Pairing of 22 active electrons in levels of a periodic 6×6 tight-binding lattice: quasi-spin bounds

Above one frozen level, the model keeps four levels at ε = 0, 1, 2, 3 (in model units), with room for Ω = 4, 4, 4, 10 time-reversed pairs. All 22 electrons are paired (seniority 0). With p_j pairs in level j, and S₊ = Σ S_j₊ creating a pair in any state,
H = 2 p₂ + 4 p₃ + 6 p₄ − G S₊S₋, G = 0.4.
Bound the lowest energy E in this sector.

Bounds are rounded outwards (lower ones down, upper ones up), and the terms that go into them to the safe side. Gaps come from the printed numbers, unless stated otherwise.

The levels are quasi-spins 2, 2, 2, 5, with S_j₊S_j₋ = p_j(Ω_j − p_j + 1). The Fermi sea p = (4, 4, 3, 0) gives E ≤ 20 − 0.4·(4·1 + 4·1 + 3·2) = 14.4. The total quasi-spin is ≤ 11, so its Casimir gives S₊S₋ ≤ 11·12 = 132 and E ≥ 20 − 0.4·132 = −32.8. The state φ that attains 132 fills each level to 1/2, and has energy (1/2)·84 − 52.8 ≤ −10.80.

Schur complement. The state φ draws 11 of 22 places without replacement, so its energy variance is (11·11/21)·[440/22 − (84/22)²] ≤ 31.239. Orthogonal to φ the quasi-spin is ≤ 10, so S₊S₋ ≤ 10·11 and H ≥ 20 − 0.4·110 = −24. The lower root of (−10.8 − E)(−24 − E) = 31.239 gives E ≥ −26.05.

Cauchy–Schwarz. Here the hole ordering S₊S₋ = S₋S₊ does better. With weights w = 0.16, 0.2, 0.2, 0.44 of sum 1, S₋S₊ ≤ Σ S_j₋S_j₊/w_j, so H ≥ Σ f_j(p_j) with convex f_j:
f₁ = −(0.4/0.16)(p + 1)(4 − p), increments −5.00, 0, 5.00, 10.00
f₂ = 2 p − (0.4/0.2)(p + 1)(4 − p), increments −2.00, 2.00, 6.00, 10.00
f₃ = 4 p − (0.4/0.2)(p + 1)(4 − p), increments 0, 4.00, 8.00, 12.00
f₄ = 6 p − (0.4/0.44)(p + 1)(10 − p), increments −1.27, 0.55, 2.36, 4.18, …, 15.09
The 11 smallest increments end at 5.00 (next: 6.00) and give p = (3, 2, 2, 4), so E ≥ −10 − 8 − 4 − 3.273 ≥ −25.28.

Barta. No off-diagonal element of H is positive, so E is at least the least local energy Hψ/ψ of any ψ > 0. With the amplitude Π x_j^p_j on each placement of the 11 pairs, Hψ/ψ = Σ 2ε_j p_j − G[11 + (Σ p_j/x_j)(Σ (Ω_j − p_j) x_j)]. For x = 1, 0.88, 0.7, 0.55, the five lowest of the 123 fillings p and the highest are
(4, 4, 3, 0): 20 − 0.4·(11 + 12.832·6.2) ≥ −16.23
(4, 4, 2, 1): 22 − 0.4·(11 + 13.221·6.35) ≥ −15.99
(1, 0, 0, 10): 60 − 0.4·(11 + 19.18182·9.32) ≥ −15.91
(4, 3, 4, 0): 22 − 0.4·(11 + 13.124·6.38) ≥ −15.90
(0, 0, 1, 10): 64 − 0.4·(11 + 19.611·9.62) ≥ −15.87
(0, 4, 4, 3): 42 − 0.4·(11 + 15.715·7.85) ≥ −11.75
So E ≥ −16.23.

Two-level pieces. Write H as a sum of three pieces, each with one step of the spectrum and a share of G, so that E is at least the sum of their minima. With q pairs above level k, a piece is tridiagonal in q, for two quasi-spins that Perron–Frobenius makes maximal.
k | piece | quasi-spins | q | lowest ≥
1 | 2 q − 0.104 S₊S₋ | 2, 9 | 7 to 11 | 2.901
2 | 2 q − 0.144 S₊S₋ | 4, 7 | 3 to 11 | −6.677
3 | 2 q − 0.152 S₊S₋ | 6, 5 | 0 to 10 | −11.774
Piece 1 has diagonal (4.848, 6.224, 8.016, 10.224, 12.848) and off-diagonal −0.104·(√352, √540, √540, √352). Shifted by −2.901, its pivots are 1.95, 1.37, 0.844, 0.404, 0.53 > 0.
Summing all three, E ≥ −15.55.

The projected BCS state (S₁₊ + 0.8 S₂₊ + 0.64 S₃₊ + 0.5 S₄₊)¹¹|0⟩/11! has a squared norm of about 108, the t¹¹ coefficient of (1 + t)⁴ (1 + 0.64 t)⁴ (1 + 0.4096 t)⁴ (1 + 0.25 t)¹⁰. It has ⟨p⟩ ≈ 2.86, 2.45, 1.99, 3.70 and, from unrounded values, Σ 2ε_j⟨p_j⟩ ≤ 35.05852 and ⟨S₊S₋⟩ ≥ 123.38351, so E ≤ 35.05852 − 0.4·123.38351 ≤ −14.2948. Barta's least and greatest local energies Hψ/ψ for a converged ψ > 0 (123 components, 20 ms) give −14.2987 ≤ E ≤ −14.2986, with ⟨p⟩ ≈ 2.86, 2.45, 1.97, 3.72. That upper bound is a gain of 28.6986 on the sea, of which this projected state misses 0.013%.

The column G = 0.4 gives the gap from each lower bound above to −14.2986, as a share of that gain. The other two use their own gains, and retuned, unrounded bounds.
method | G = 0.1 | G = 0.4 | G = 1.6 | time
Casimir | 729% | 64% | 13% | <1 ms
Schur | 678% | 41% | 0.69% | <1 ms
Cauchy–Schwarz | 70% | 38% | 30% | 40 ms
Barta | 134% | 6.7% | 0.33% | 20 ms
two-level pieces | 108% | 4.4% | 0.20% | 30 ms